Bounds on the magnetization of the Hubbard model on the square bilayer at n = 1

Spin-½ electrons move on an infinite two-dimensional lattice with sites A and B in each cell. Each cell's bonds, with the far end's cell offset in brackets, are of two types:
  α: A–A(1,0), B–B(1,0), A–A(0,1), B–B(0,1)
  β (between the layers): A–B
Each site has five bonds.

  H = −Σ_bonds t T_ij + Σ_sites (U/2) q_i²,

with T_ij = Σ_σ (c†_iσ c_jσ + h.c.) and q_i = n_i − 1. Here t = 1 and U = 16. There is n = 1 electron per site. Let m be twice the total Sᶻ per site, and e(m) the lowest energy per site at that m. How large can m be in a ground state, with and without a field term −b m?

Bounds are rounded outwards (lower ones down, upper ones up), the lines' intercepts down and trial values Φ up; a tiny safety margin can shift even round values. Percentages come from the printed numbers, and the percentage of saturation is rounded up.

Lower bounds come from Anderson's argument. In a symmetry-averaged state equivalent terms have equal means, so one cell of H − 2bSᶻ has the same mean as any cluster operator h with the same total coefficient for each type of term. That mean is at least the lowest level of h over all particle numbers. All sites are equivalent. The coefficients are optimized on the sites A00 B00 A01 A10, and then on A01 B01 A10 A11 B11 A12 A21 B21, there with T_ij and S_i·S_j allowed on further pairs (S_i the spin at i), in 12 s a point. Sites are named by position, so B10 is site B of cell (1,0). Upper bounds are from strips in matrix-product states of bond dimension up to 64. The gap between the two is given relative to the energy 0.277 that the lowest trial state gains over uncorrelated sites, filled at random so as to minimize just the on-site terms. These have energy 0.

At m = 1/4, with sites numbered from 1 as listed, the coefficients on four sites, at b = 0.4, round to
  h = −4(T_13 + T_14)/2 − T_12 + 13.08 q_1² − 0.04 q_2² + 2.96(q_3² + q_4²)/2 − 1.15 Sᶻ_1 − 0.02 Sᶻ_2 − 0.43(Sᶻ_3 + Sᶻ_4)/2.
With 0, 1, 2, … electrons the lowest levels are about 16.00, 1.65, −0.82, −1.953, −1.953, −1.953, −0.82, 1.65, 16.00. The proved minimum gives e ≥ [−1.9530 + 0.4 × 0.5]/2 ≥ −0.877. A separate certificate, not shown, has less rounded coefficients, and its own minimum over all particle numbers gives −0.876.

At m = 3/4, the coefficients on four sites, at b = 1.4, round to
  h = −4(T_13 + T_14)/2 − T_12 + 12.3 q_1² − 0.13 q_2² + 3.83(q_3² + q_4²)/2 − 2.8 Sᶻ_1 − 0.45 Sᶻ_2 − 2.35(Sᶻ_3 + Sᶻ_4)/2.
The levels are about 16.00, 1.56, −0.94, −2.800, −2.803, −2.800, −0.94, 1.56, 16.00. The proved minimum gives e ≥ [−2.8031 + 1.4 × 1.5]/2 ≥ −0.352. A separate certificate with less rounded coefficients gives −0.351.

The table's other lower bounds, including all those on 8 sites, come from separate certificates that are not shown. Unless stated otherwise, what follows uses the better lower bound in each row. Full polarization is m = 1. Each certificate holds at every m, as a line of slope b below e(m).
m | lower bound, 4 sites | lower bound, 8 sites | upper bound | gap | the better bound's line
0 | −0.925 | −0.499 | −0.277 | 80% | −0.499
1/4 | −0.876 | −0.474 | −0.252 | 80% | −0.53 + 0.221m
1/3 | −0.836 | −0.452 | −0.240 | 77% | −0.551 + 0.295m
1/2 | −0.702 | −0.390 | −0.203 | 68% | −0.631 + 0.482m
2/3 | −0.468 | −0.292 | −0.150 | 51% | −0.748 + 0.684m
3/4 | −0.351 | −0.233 | −0.118 | 42% | −0.929 + 0.928m
The fully polarized state is a single product state, with e(1) = 0 exactly.

Without a field, no line may lie above a trial energy at the ground state's m. Here the state with m = 0 reaches −0.277, so m ≤ (−0.277 + 0.748)/0.684 ≤ 0.69. That is 69% of saturation at most. The lattice is bipartite with equal sublattices and half filled, so by Lieb's theorem finite periodic samples of even length have singlet ground states. By convexity and spin reversal e(0) is the minimum, so full polarization costs at least 0.000 + 0.277 = 0.277 and at most 0.000 + 0.499 = 0.499 per site. To beat the state with m = 3/4, saturation needs b ≥ (0.000 + 0.118)/0.25 ≥ 0.472.

In a field, m minimizes e − bm. A line a + sm and a trial value Φ of e − bm then require a + (s − b)m ≤ Φ.
  At b = 0.2 the state with m = 1/3 reaches −0.306, so m ≤ (−0.306 + 0.929)/(0.928 − 0.2) ≤ 0.86.
  At b = 0.4 the state with m = 3/4 reaches −0.418, so m ≤ (−0.418 + 0.929)/(0.928 − 0.4) ≤ 0.97.
  At b = 0.6 the state with m = 1 reaches −0.600, so m ≥ (−0.600 + 0.530)/(0.221 − 0.6) ≥ 0.18.
  At b = 0.7 the state with m = 1 reaches −0.700, so m ≥ (−0.700 + 0.551)/(0.295 − 0.7) ≥ 0.36.

Convexity also brackets the field that holds a given m between chords (lower limits under 0.01 are left out):
  m = 1/4: b ≤ (0.000 + 0.474)/0.75 ≤ 0.64
  m = 1/3: b ≤ (0.000 + 0.452)/(2/3) ≤ 0.68
  m = 1/2: b ≤ (0.000 + 0.390)/0.5 ≤ 0.78
  m = 2/3: b ≤ (0.000 + 0.292)/(1/3) ≤ 0.88
  m = 3/4: b ≥ (−0.233 + 0.277)/0.75 ≥ 0.05 and b ≤ (0.000 + 0.233)/0.25 ≤ 0.94